Delsarte–Yudin and Cohn–Woo three-point bounds for 17 axes on ℝP⁶ with the long-range repulsion −√r

N = 17 undirected axes in ℝ⁷ act as classical particles. Two at an angle θ have the distance r = sin θ. The energy E sums −√r over all 136 pairs, and E₀ is its minimum.

Bounds are rounded outwards (lower ones down, upper ones up). The percentages that pairs and triples leave or close come from the printed bounds.

With t = cos²θ, a pair has f(t) = −(1 − t)^(1/4). The zonal polynomials of ℝP⁶ are P₁ = (7t − 1)/6, P₂ = (33t² − 18t + 1)/16, P₃ = (143t³ − 143t² + 33t − 1)/32, P₄ = (4199t⁴ − 6188t³ + 2730t² − 364t + 7)/384, … By the addition theorem, each structure factor S_k = 1 + (2/17) Σ_pairs P_k(t) is a sum of squares. For h = Σ c_k P_k,
E = 144.5 c₀ − 8.5 h(1) + Σ_pairs (f − h) + 8.5 Σ_(k≥1) c_k S_k,
so E₀ ≥ 144.5 c₀ − 8.5 h(1) if h ≤ f and c₁, c₂, … ≥ 0.

Where should h touch f? The uniform moments are ⟨t^j⟩ = 1/7, 1/21, … If S₁ to S_m vanished, a particle's 16 partners would have Σ t^j = 17⟨t^j⟩ − 1 = 10/7, −4/21, … up to j = m. Rule m, the Gauss or Radau quadrature for these sums, puts w partners at each root t of a polynomial. As f's derivatives are nonnegative, its Hermite interpolant there is an h ≤ f. Each has c_k ≥ 0, and proves E₀ ≥ 8.5 Σ w f. The last column is the rule's own 1 + Σ w P_(m+1)(t), which no real configuration can make negative. All entries are calculated from the unrounded t and w.
m | polynomial | t (w) | f(t) | lower bound | S_(m+1)
1 | 56t − 5 | 0.089 (16) | −0.9769 | −132.8571 | 0.66
At m = 2, the rule has a root outside (0, 1). Rule 1 has S₃ = 1.5, S₄ = 0.67, S₅ = 1.2, S₆ = 0.95, S₇ = 0.97, and nothing negative up to k = 12, so by duality those degrees add nothing.

The tangent at t = 0.1 is, to 6 decimals,
h = −0.974004 + 0.270557(t − 0.1)
= −1.001059 + 0.270557t
= −0.962408 + 0.231906 P₁.
Here f − h = (t − 0.1)² f⁽²⁾(ξ)/2 ≥ 0, h(1) = −0.7305 and E₀ ≥ −132.859.

Rule 1 needs equiangular axes with Σ_z (x·z)(z·y) = (17/7) x·y. Among the 15 triangles on a pair, positive minus negative products of cosines would number (3/7)/√t = 1.4343, so 8.217 would be positive, which isn't an integer. About one particle, each of its partners would see others at azimuthal cosines 0.23 (×8.217), −0.426 (×6.783), so (from the unrounded values) their structure factors on S⁵ would start 0, 0, 0.92, 0.56, 1.48, 1.48.

For three distinct particles x, y, z let u = x·y, v = x·z, p = y·z − uv and q = (1 − u²)(1 − v²). The zonal polynomials of the azimuths about x become Q₀ = 1, Q₁ = p, Q₂ = (6p² − q)/5, Q₃ = (8p³ − 3pq)/5, Q₄ = (80p⁴ − 48p²q + 3q²)/35, Q₅ = (24p⁵ − 20p³q + 3pq²)/7, … Averaged over triples, for i, j of the parity of k, M_k[i, j] = 15⟨u^i v^j Q_k⟩ + ⟨u^(i+j) (1 − u²)^k⟩ is positive semidefinite, by the same addition theorem, and the Gram determinant requires q ≥ p². A semidefinite program adds this up to total degree D, and interval arithmetic verifies its bound (D = 20 lost precision and is left out).
D | moments | nearest shells t (w) with w > 0.06, uncertified | lower bound | seconds
8 | 14 | 0.09 (16) | no gain | 0.2
12 | 33 | 0.09 (16) | no gain | 0.3
16 | 63 | 0.09 (16) | no gain | 0.9

The best of 1000 numerical descents has, numerically, 6 kinds of site (4 + 4 + 4 + 2 + 2 + 1), with t from 0.008 to 0.179. Its verified energy gives −132.8571 ≤ E₀ ≤ −132.8397. Random positions average −130.252, so the correlation energy (the amount that the upper bound saves) is 2.588. Pairs alone leave 0.67% of the correlation energy. Triples close 0% of that at D = 8, 0% at D = 12 and 0% at D = 16, leaving 0.67%.